A moment bootstrap for the Hubbard model on the stub chain at n = 2/3

Spin-½ electrons move on an infinite one-dimensional lattice with sites A, B and C in each cell. Each cell's bonds, with the far end's cell offset in brackets, are of two types:
  α (backbone): A–B, B–A(1), with t = 1
  β (stubs): A–C, with t = 2
Coordination numbers are 3 for A, 2 for B, and 1 for C.

  H = −Σ_bonds t T_ij + Σ_sites U d_i,

with T_ij = Σ_σ (c†_iσ c_jσ + h.c.), n_i = n_i↑ + n_i↓ and d_i = n_i↑ n_i↓. Here U = 6. There are n = 2/3 electrons per site, or 2 per cell, and e is the ground-state energy per site. Which families of operators raise the lower bound on e most?

Bounds on e are rounded outwards (lower ones down, upper ones up). Gaps and percentages come from the rounded bounds.

For any operators O_a, the matrix ⟨O_a† O_b⟩ is positive semidefinite. The expectation values (moments) of a ground state averaged over the symmetries of H obey this. So the least energy of all symmetric moments that do, and that have the given density, is a lower bound, which a sum of squares certifies. Sites are named by position, so B1 is site B of cell 1. The equations of motion
  [c↑(A1), H] = −[c↑(B0) + c↑(B1)] + 6 n↓(A1) c↑(A1) − 2 c↑(C1),
  [c↑(B0), H] = −[c↑(A0) + c↑(A1)] + 6 n↓(B0) c↑(B0),
  [c↑(C0), H] = −2 c↑(A0) + 6 n↓(C0) c↑(C0)
suggest which O to try.

Positive density matrices on single bonds, kept throughout, give e ≥ −1.43887. At that optimum the amplitudes g = ⟨c†_i↑ c_j↑⟩ around site A have Σg² = 3 × 0.322² ≈ 0.311, above Pauli's limit ⟨n↑⟩(1 − ⟨n↑⟩) = 0.385 × 0.615 ≈ 0.237. Operators are taken from windows: those of radius 0 to 2, counted in bonds, around the sites A0 B0 hold 2, 5 and 8 sites. Taking as O every c_i and c†_i in the largest window gives −1.34104. That optimum has Σg² = 2 × 0.261² + 0.290² ≈ 0.220. The site is empty, spin up, spin down or doubly occupied with probabilities 0.293, 0.3325, 0.3325 and 0.042, for which Cauchy–Schwarz allows 0.3325(√0.293 + √0.042)² ≈ 0.185, so no state has these moments. Adding b_iσ = (2n_i,−σ − 1)c_iσ gives −1.19158. With windows of radius 0, 1 and 2 this bound is −1.43887, −1.20797 and −1.19158.

Upper bounds come from trial states. Uncorrelated sites, filled at random so as to minimize just the on-site terms, have energy 0. A Hartree–Fock state (local spins up to 0.34, hardly any net spin) gives e ≤ −0.95775. Matrix-product states of bond dimension 16 and 40 give e ≤ −1.13222 and −1.13272. A gap is the distance from a lower bound to −1.13272, relative to the energy 1.13272 gained over the uncorrelated sites.

Each round now tries every remaining family and keeps the best. One-site operators fill the window of radius 2, and the others that of radius 1, which has 4 bonds. Here a pair i, j is a bond; a triple i, j, k is any three connected sites; l is two bonds from i; ñ_i = n_i − 1; S is the spin. Adjoints and all spin components are included. The 3-site ρ is the density matrix of the sites A0 B0 C0, A0 B0 A1 and B0 A1 B1. A ground state also has ⟨[H, O]⟩ = 0, which is tried for number-conserving O of low degree whose equation needs no new moments. Each entry is the rise of the rounded lower bound, in percent of the distance 0.05886 from −1.19158 to the upper bound, and 0 stands for anything under 0.05.
family | new moments at first | round 1 | round 2 | round 3 | round 4 | round 5 | round 6
{n_i, n_i², S_i, c†_i c_j} | 106 | 6.5 | 0 | 0.4 | 0 | 0 | 0
{c_i c_i, c_i c_j} | 34 | 0.9 | 0 | 0.3 | 0.1 | 0.2 | 0.1
ñ_i c_j | 72 | 30.8 | 10.1 | 5.6 | kept | kept | kept
S_i c_j | 80 | 44.6 | kept | kept | kept | kept | kept
c†_i c_j c_j | 71 | 23.2 | 7.4 | 3.1 | 3.4 | kept | kept
S_i S_j | 12 | 0 | 0 | 0 | 0 | 0 | 0
ñ_i ñ_j | 8 | 0 | 0 | 0 | 0 | 0 | 0
S_i b_j | 80 | 31.9 | 11.0 | 3.6 | 2.2 | 1.4 | 1.1
c†_i c_j c_k | 285 | 23.6 | 16.5 | kept | kept | kept | kept
ñ_i c_l | 82 | 3.6 | 1.8 | 3.0 | 2.4 | 2.4 | kept
3-site ρ | 168 | 28.9 | 5.6 | 3.9 | 1.4 | 1.1 | 0.6
⟨[H, O]⟩ = 0 | 0 | 20.8 | 2.2 | 1.3 | 1.5 | 1.1 | 0.9
Most of what 3-site ρ offered in round 1 is also supplied by S_i c_j.

In the ladder each row adds to those above it. The last columns are some uncertified means at one optimum. Sums and limits use their unrounded values.
added | moments | largest matrix | seconds for this solve alone | lower bound | gap | d_i on A | d_i on B | T_ij on α | T_ij on β | S_i·S_j on α | Σg² | its Cauchy–Schwarz limit
bonds only | 26 | 4 | <0.1 | −1.43887 | 27% | 0.082 | 0.029 | 1.288 | 1.288 | −0.205 | 0.311 | 0.217
c_i | 37 | 8 | <0.1 | −1.34104 | 18% | 0.042 | 0.004 | 1.043 | 1.162 | −0.273 | 0.220 | 0.185
b_i | 65 | 16 | <0.1 | −1.19158 | 5.2% | 0.057 | 0.012 | 0.841 | 1.232 | −0.150 | 0.183 | 0.202
S_i c_j | 145 | 24 | <0.1 | −1.16531 | 2.9% | 0.074 | 0.011 | 0.818 | 1.272 | −0.102 | 0.185 | 0.213
c†_i c_j c_k | 487 | 48 | 0.4 | −1.15557 | 2.0% | 0.076 | 0.010 | 0.819 | 1.267 | −0.099 | 0.184 | 0.213
ñ_i c_j | 569 | 56 | 0.4 | −1.15228 | 1.7% | 0.077 | 0.011 | 0.817 | 1.269 | −0.099 | 0.184 | 0.214
c†_i c_j c_j | 667 | 64 | 0.6 | −1.15027 | 1.5% | 0.077 | 0.011 | 0.816 | 1.270 | −0.099 | 0.184 | 0.214
ñ_i c_l | 796 | 72 | 0.7 | −1.14885 | 1.4% | 0.077 | 0.011 | 0.814 | 1.272 | −0.098 | 0.184 | 0.214
S_i b_j | 1008 | 80 | 1 | −1.14821 | 1.4% | 0.078 | 0.011 | 0.814 | 1.273 | −0.099 | 0.184 | 0.214
all the others at once | 1160 | 80 | 2 | −1.14719 | 1.3% | 0.079 | 0.011 | 0.810 | 1.281 | −0.099 | 0.185 | 0.215

From the bound −1.14821 after round 6, leaving out c_i costs 0.01717; b_i costs 0.01115; c†_i c_j c_k costs 0.00525; S_i c_j costs 0.00323; ñ_i c_j costs 0.00244; c†_i c_j c_j costs 0.00161; ñ_i c_l costs 0.00125; S_i b_j costs 0.00064.

The gap 0.01447 of the best bound splits among the terms of H by the difference of their uncertified means:
term | coefficient per site | mean in the bound | in the best trial state | part of the gap
d_i on A | 2 | 0.07876 | 0.08271 | 0.00790
d_i on B | 2 | 0.01149 | 0.01143 | −0.00012
d_i on C | 2 | 0.03319 | 0.03845 | 0.01052
T_ij on α bonds | −2/3 | 0.80980 | 0.79344 | 0.01091
T_ij on β bonds | −2/3 | 1.28129 | 1.30343 | −0.01476
These approximate parts add up to 0.01445.

Result: −1.14719 ≤ e ≤ −1.13272, a gap of 1.3%. The best mean-field energy found, −0.95775, is too high by 0.17497 to 0.18944.